The hyperfine ground state of an organic radical with 17 nuclei

A spin 1/2, S₁, has H = Σ A S₁·I (model values, MHz) with 1 × ¹⁴N (I = 1, A = 60), 3 × ¹H (I = 1/2, A = 24), 6 × ¹H (I = 1/2, A = 4), 2 × ¹H (I = 1/2, A = 2), 1 × ¹H (I = 1/2, A = −1), 2 × ²H (I = 1, A = −3) and 2 × ¹⁹F (I = 1/2, A = −12). Bound the lowest energy E₀.

Bounds are rounded outwards (lower ones down, upper ones up), term by term in the sums for δ. Errors come from the printed bounds.

E₀ is at least the sum of the minima of H's parts, and for spins a ≤ b a dot product lies between −a(b+1) and ab. Nucleus by nucleus, E₀ ≥ −60×(1/2)×(1 + 1) − 3×24×(1/2)×(1/2 + 1) − 6×4×(1/2)×(1/2 + 1) − 2×2×(1/2)×(1/2 + 1) − 1×(1/2)×(1/2) − 2×3×(1/2)×1 − 2×12×(1/2)×(1/2) = −144.25.

Call the groups' total spins S₂ to S₈. A star of bonds has no sign problem, so by Perron–Frobenius the ground state has each at its largest size, K = 1 for S₂, 3×1/2 = 3/2 for S₃, 6×1/2 = 3 for S₄, 2×1/2 = 1 for S₅, 1/2 for S₆, 2×1 = 2 for S₇ and 2×1/2 = 1 for S₈. Lieb–Mattis gives its total spin, S = |1 + 3/2 + 3 + 1 − 1/2 − 2 − 1 − 1/2| = 5/2. The collinear state gives E₀ ≤ −(1/2)×(60×1 + 24×3/2 + 4×3 + 2×1 + 1×1/2 + 3×2 + 12×1) = −64.25, and group by group E₀ ≥ −60×(1/2)×(1 + 1) − 24×(1/2)×(3/2 + 1) − 4×(1/2)×(3 + 1) − 2×(1/2)×(1 + 1) − 1×(1/2)×(1/2) − 3×(1/2)×2 − 12×(1/2)×1 = −109.25.

Slice the couplings into nested layers, each with one coupling to a sum of spins S(…):
  36 S₁·S₂ ≥ −36×(1/2)×(1 + 1) = −36
  20 S₁·S(2,3) ≥ −20×(1/2)×(5/2 + 1) = −35
  2 S₁·S(2,3,4) ≥ −2×(1/2)×(11/2 + 1) = −6.5
  2 S₁·S(2,3,4,5) ≥ −2×(1/2)×(13/2 + 1) = −7.5
  −S₁·S₆ ≥ −1×(1/2)×(1/2) = −0.25
  −3 S₁·S₇ ≥ −3×(1/2)×2 = −3
  −12 S₁·S₈ ≥ −12×(1/2)×1 = −6
So E₀ ≥ −94.25.

The negative couplings give at least −9.25, and the positive ones can be treated better. For spin 1/2 and A > 0 the ground state has every group up and the central spin down, mixed with single flip-flops. Its energy is −ΣAK/2 − δ, where the secular equation reads δ = Σ A²K/(2ΣAK + 2δ − A). Here 2ΣAK = 220 and A²K = 60²×1 = 3600, 24²×3/2 = 864, 4²×3 = 48, 2²×1 = 4. The right side falls with δ, so upper and lower bounds alternate, starting from half the largest A:
  δ ≤ 30 gives δ ≥ 3600/220 + 864/256 + 48/276 + 4/278 ≥ 16.36 + 3.37 + 0.17 + 0.01 = 19.91
  δ ≥ 19.91 gives δ ≤ 3600/199.82 + 864/235.82 + 48/255.82 + 4/257.82 ≤ 18.02 + 3.67 + 0.19 + 0.02 = 21.9
  δ ≤ 21.9 gives δ ≥ 3600/203.8 + 864/239.8 + 48/259.8 + 4/261.8 ≥ 17.664 + 3.603 + 0.184 + 0.015 = 21.466
  δ ≥ 21.466 gives δ ≤ 3600/202.932 + 864/238.932 + 48/258.932 + 4/260.932 ≤ 17.74 + 3.617 + 0.186 + 0.016 = 21.559
So E₀ ≥ −9.25 − (220/4 + 21.559) = −85.809.

From above, couple spins of sizes a and b to c (a ⊗ b → c), step by step. In a coupled state Sᵢ acts as gᵢS(X) (projection theorem), with g = 1 at first. Joining X to Y adds the energy G times the product S(X)·S(Y), where G = Σ A gᵢgⱼ over the bonds between them:
  Align S(2,3) to 5/2: g = 2/5 for spin 1 and 3/5 for spin 3/2.
  Align S(6,7) to 5/2: g = 1/5 for spin 1/2 and 4/5 for spin 2.
  S₁ with S(2,3), 1/2 ⊗ 5/2 → 2: product (6 − 0.75 − 8.75)/2 = −1.75, G = 60×(2/5) + 24×(3/5) = 38.4, energy −67.2; g scales by (0.75 − 1.75)/6 = −1/6 and 7/6.
  S(1,2,3) with S₄, 2 ⊗ 3 → 5: product (30 − 6 − 12)/2 = 6, G = 4×(−1/6) = −2/3, energy −4; g scales by (6 + 6)/30 = 2/5 and 3/5.
  S(1,2,3,4) with S₈, 5 ⊗ 1 → 4: product (20 − 30 − 2)/2 = −6, G = −12×(−1/15) = 0.8, energy −4.8; g scales by (30 − 6)/20 = 6/5 and −1/5.
  S(1,2,3,4,8) with S₅, 4 ⊗ 1 → 5: product (30 − 20 − 2)/2 = 4, G = 2×(−2/25) = −0.16, energy −0.64; g scales by (20 + 4)/30 = 4/5 and 1/5.
  S(1…5,8) with S(6,7), 5 ⊗ 5/2 → 5/2: product (8.75 − 30 − 8.75)/2 = −15, G = −1×(−8/125)×(1/5) − 3×(−8/125)×(4/5) = 0.1664, energy −2.496.
So E₀ ≤ −67.2 − 4 − 4.8 − 0.64 − 2.496 = −79.136, with S = 5/2.

Diagonalizing 1411 states certifies −84.280 ≤ E₀ ≤ −84.279 MHz. Measured from the upper end, and relative to the 20.029 that it gains below the collinear state, the errors are 299% for nuclei, 125% for groups, 50% for layers, 7.6% for δ and 26% for the coupled state. At total Sᶻ = 5/2, ⟨Sᶻ⟩ ≈ −0.266 for S₁, 0.643 for S₂, 1.105 for S₃, 2.542 for S₄, 0.901 for S₅, −0.356 for S₆, −1.406 for S₇ and −0.664 for S₈, which add up to it apart from rounding.